Spin conditions in density-matrix bounds: SAlO, (7e, 6o)

The model geometry is linear, with these bond lengths in Å: Al–O 1.67; Al–S 2.05. H is the Coulomb Hamiltonian of 7 electrons in the 6 natural orbitals of a ²B₁ CASSCF/cc-pVDZ solution, with 15 inner orbitals (11 a₁, 2 b₁, 2 b₂) kept full. This finite model is defined by its integrals in double precision, and its lower bounds say nothing about the continuum.

Orbitals (C2v labels; main atomic weights):
1 (b₂): S 3pπ
2 (b₂): π(Al–O); O 2p 85%, Al 3p 13%
3 (b₁): π(Al–O); O 2p 78%, Al 3p 20%
4 (b₁): S 3pπ
5 (b₁): π*(Al–O, Al–S); Al 3p 59%, O 2p 16%, non-valence 22%
6 (b₂): π*(Al–O, Al–S); Al 3p 55%, O 2p 13%, non-valence 28%

The determinant Φ with occupations |222100⟩ and unpaired spins up lies at −714.2749 hartree. E is H's lowest doublet eigenvalue, in millihartree (mEh) from there, and −E will be called the correlation energy. How much does each way of imposing the spin tighten the lower bound, and can the bounds order the doublet and the quartet of this H?

Energy bounds are rounded outwards (lower ones down, upper ones up). The gaps and percentages that follow come from the printed numbers.

⟨H⟩ is linear in the one- and two-electron density matrices (the moments), so its minimum under conditions that every state obeys is a lower bound, here certified in interval arithmetic. The minimizing moments are called the optimum. With annihilators a, occupations n = a†a and their total N, ⟨B†B⟩ ≥ 0 for any linear combination B of monomials aa (D), a†a† (Q) or a†a (G). For aaa (T1) or a†aa (T2), the three-electron terms cancel in ⟨B†B + BB†⟩ ≥ 0. T2′ is ⟨B†B + CC†⟩ ≥ 0, where C is of type a†aa and B adds single annihilators to it.

Full CI (105 ²B₁ functions) gives a state Ψ with the leading weights |222100⟩ 0.951, |211111⟩ 0.018, |220120⟩ 0.013, |202102⟩ 0.011, |220210⟩ 0.0020, |211201⟩ 0.0019 and occupations 2.000, 1.956, 1.946, 1.003, 0.050, 0.044. Another doublet lies only about 3.0 mEh higher, so an optimum may resemble a mixture of states more than Ψ. Ψ proves E ≤ −72.497 and is numerically exact, so a lower bound's gap to that is its own slack. The lowest quartet (⁴B₁, led by |221110⟩ 0.866, |212101⟩ 0.112) is at most 294.458 and the lowest sextet (⁶B₁, led by |211111⟩ 1.00) is at most 703.0.

With only ⟨X(N − 7)⟩ = 0, for X = 1 or a†a, every spin is admitted. ⟨X(S_z − 1/2)⟩ = 0 admits every S ≥ 1/2. ⟨S²⟩ = 3/4 can also be put on spin-averaged moments. One can also fix ⟨S²⟩ together with any S_z of the doublet. In the top component, S_z = 1/2, which is Ψ's and has 4 ↑ and 3 ↓ electrons, ⟨S₋S₊⟩ = 3/4 − 1/2×3/2 = 0, so ⟨XS₊⟩ = 0 as well.

Lower bounds on E, with gaps over the correlation energy:
imposed | moments | DQG | DQG+T1 | DQG+T1+T2′ | seconds | ⟨S²⟩ at DQG
no spin | 201 | −79.64 (9.9%) | −75.05 (3.5%) | −73.132 (0.88%) | 0.05/0.1/0.6 | 0.62
S², averaged | 201 | −79.09 (9.1%) | −75.02 (3.5%) | −73.132 (0.88%) | 0.06/0.08/0.6 | 0.75
S_z = 1/2 alone | 498 | −75.95 (4.8%) | −74.373 (2.6%) | −73.017 (0.72%) | 0.2/0.3/1.9 | 0.75
S², S_z = 1/2, S₊ | 498 | −75.89 (4.7%) | −74.358 (2.6%) | −73.013 (0.71%) | 0.2/0.3/1.9 | 0.75

The top component closes 49% of the averaged DQG gap. In a true doublet, the projection theorem gives that component's n↑, n↓ = n/2 ± 2/3 ⟨s·S⟩ for an orbital with occupation n and spin s. At the DQG optima (uncertified):
orbital | n↑, n↓ in Ψ | top component | averaged n | averaged ⟨s·S⟩ | implied n↑, n↓
1 | 1.000, 1.000 | 1.000, 0.877 | 1.913 | 0.072 | 1.005, 0.909
2 | 0.978, 0.978 | 0.975, 0.963 | 1.933 | 0.025 | 0.983, 0.950
3 | 0.975, 0.971 | 0.973, 0.965 | 1.926 | 0.021 | 0.977, 0.949
4 | 0.998, 0.005 | 0.998, 0.143 | 1.117 | 0.654 | 0.995, 0.123
5 | 0.026, 0.024 | 0.030, 0.027 | 0.060 | −0.016 | 0.019, 0.041
6 | 0.022, 0.022 | 0.025, 0.024 | 0.052 | −0.008 | 0.021, 0.031
No doublet has n₁↑ = 1.005.

Even in the top component, the DQG optimum violates T1, for example on orbitals 3 [π(Al–O)], 4 [S 3pπ] and 5 [π*(Al–O, Al–S)]. For B = a₅↓a₄↓a₃↓ (braces are anticommutators), {B†, B} = n₃↓n₄↓n₅↓ + (1−n₃↓)(1−n₄↓)(1−n₅↓) = 1 − n₃↓ − n₄↓ − n₅↓ + n₃↓n₄↓ + n₃↓n₅↓ + n₄↓n₅↓ has the mean 0.001 in Ψ, but −0.008 in that optimum. Alone, this inequality gives E ≥ −75.85, closing 1.2% of the gap.

There too, the DQG optimum violates T2, for example on orbitals 1 [S 3pπ], 3 [π(Al–O)] and 5, 6 [π*(Al–O, Al–S)]. Take B₁ = a†₁↓a₅↓a₃↓ and B₂ = a†₆↓a₅↓a₃↓.
rounded mean of | Ψ | DQG
{B₁†, B₁} = (1−n₁↓)n₃↓n₅↓ + n₁↓(1−n₃↓)(1−n₅↓) = n₁↓ − n₁↓n₃↓ − n₁↓n₅↓ + n₃↓n₅↓ | 0.005 | 0.000
{B₂†, B₂} = n₃↓n₅↓(1−n₆↓) + (1−n₃↓)(1−n₅↓)n₆↓ | 0.002 | −0.002
{B₁†, B₂} = −[n₃↓n₅↓ − (1−n₃↓)(1−n₅↓)]a†₆↓a₁↓ = (1 − n₃↓ − n₅↓)a†₆↓a₁↓ | 0.000 | −0.008
The last column's −0.002 for B₂ is already impossible, and the cross term makes it worse. For B = B₁ + B₂, ⟨B†B + BB†⟩ = 0.000 − 0.002 − 2×0.008 = −0.018, against 0.007 in Ψ. Alone, this 2×2 block gives E ≥ −75.72, closing 5.0% of the gap.

With averaged moments, the DQG optimum violates T1, for example on orbitals 3 [π(Al–O)], 4 [S 3pπ] and 5 [π*(Al–O, Al–S)]. For B = a₅↑a₄↑a₃↑, {B†, B} = n₃↑n₄↑n₅↑ + (1−n₃↑)(1−n₄↑)(1−n₅↑) = 1 − n₃↑ − n₄↑ − n₅↑ + n₃↑n₄↑ + n₃↑n₅↑ + n₄↑n₅↑ has the mean 0.001 in the averaged Ψ, but −0.009 in that optimum.

The quartet is bounded with averaged moments and ⟨S²⟩ = 15/4. With the top component's bounds and the two trial energies, that encloses its height above the doublet.
conditions | quartet ≥ | at least | at most
DQG | 190.2 | 190.2 − (−72.497) = 262.697 | 294.458 − (−75.89) = 370.348
DQG+T1 | 205.4 | 205.4 − (−72.497) = 277.897 | 294.458 − (−74.358) = 368.816
DQG+T1+T2′ | 207.6 | 207.6 − (−72.497) = 280.097 | 294.458 − (−73.013) = 367.471
DQG proves that the doublet is the lower of the two in these orbitals, and the last rung pins the splitting to a width of 87.374, or 24% of the trial energies' difference.